Proving the ground-state spin of a seven-site cluster with six bonds as a hopping varies

The seven sites have one orbital each, and the six bonds are 1–2–3–4, 2–6, 2–7 and 3–5. The Hamiltonian is H = −t Σ hᵢⱼ + U Σ nᵢ↑nᵢ↓, where hᵢⱼ = Σσ (c†ᵢσ cⱼσ + h.c.) hops along a bond. Here t = 1 and U = 12, so energies are in units of t.

Let H(λ) be this Hamiltonian with the hopping on 2–3 multiplied by λ. E(S) is the finite model's lowest energy with six electrons and total spin S. Which spin is lowest at each point of 1 ≤ λ ≤ 2?

Lower bounds are rounded down, intervals where the spin is proved are rounded inwards, and those that contain a crossing outwards. Percentages come from the printed intervals.

Values on a grid prove nothing in between, but each E is a minimum of functions linear in λ, and so is concave. It therefore lies above the chord through any two lower bounds, between their points, and below the straight line ⟨H(λ)⟩ of any one trial state, whose slope is that state's hopping energy on the scaled bonds per unit λ. The lower bounds below come from verified Cholesky factorizations (the numbers of multiplets are 588 for S = 1 and 140 for S = 2; 0.6 s in all), and the lines from the lowest state at each point, rounded upwards.

λ | E(1) ≥ | line above E(1) | E(2) ≥ | line above E(2) | other spins ≥
1 | −2.8842 | −2.1752 − 0.7088λ | −2.8449 | −2.0029 − 0.8419λ | −2.8282
1.3 | −3.1118 | −2.0666 − 0.8039λ | −3.1071 | −1.9323 − 0.9036λ | −3.0367
1.35 | −3.1523 | −2.0487 − 0.8174λ | −3.1525 | −1.92 − 0.9128λ | −3.0743
1.5 | −3.2778 | −1.9952 − 0.855λ | −3.2914 | −1.8825 − 0.9392λ | −3.1915
2 | −3.7322 | −1.8163 − 0.9579λ | −3.7809 | −1.7479 − 1.0164λ | −3.6222

The lines above E(2) from λ = 1.5 and 2 meet at λ ≈ 1.7435, at a height of −3.5200. The nearest rival chord, under E(1), is at −3.4991 there and clears both ends too, so S = 2 on that whole interval. Between λ = 1.5 and 1.35, the chord under E(1) minus the line −1.8825 − 0.9392λ above E(2) goes from 0.0135 to −0.00188, which gives S = 2 from 1.5 down to 1.369. The points were chosen one at a time, each near the middle of a long stretch that was still open. Using every interval's chords and the lines from its two ends, they decide this much:

point added | proved | share of the range left open
1 and 2 | S = 1 on (1, 1.17); S = 2 on (1.72, 2) | 55%
1.5 | S = 1 on (1, 1.21); S = 2 on (1.42, 2) | 21%
1.3 | S = 1 on (1, 1.338); S = 2 on (1.366, 2) | 2.8%
1.35 | S = 1 on (1, 1.3465); S = 2 on (1.3503, 2) | 0.38%

The triplet and the quintet cross somewhere in 1.3465 ≤ λ ≤ 1.3503. At λ = 1.35 their lines' slopes are −0.8174 and −0.9128, so raising λ favours the quintet.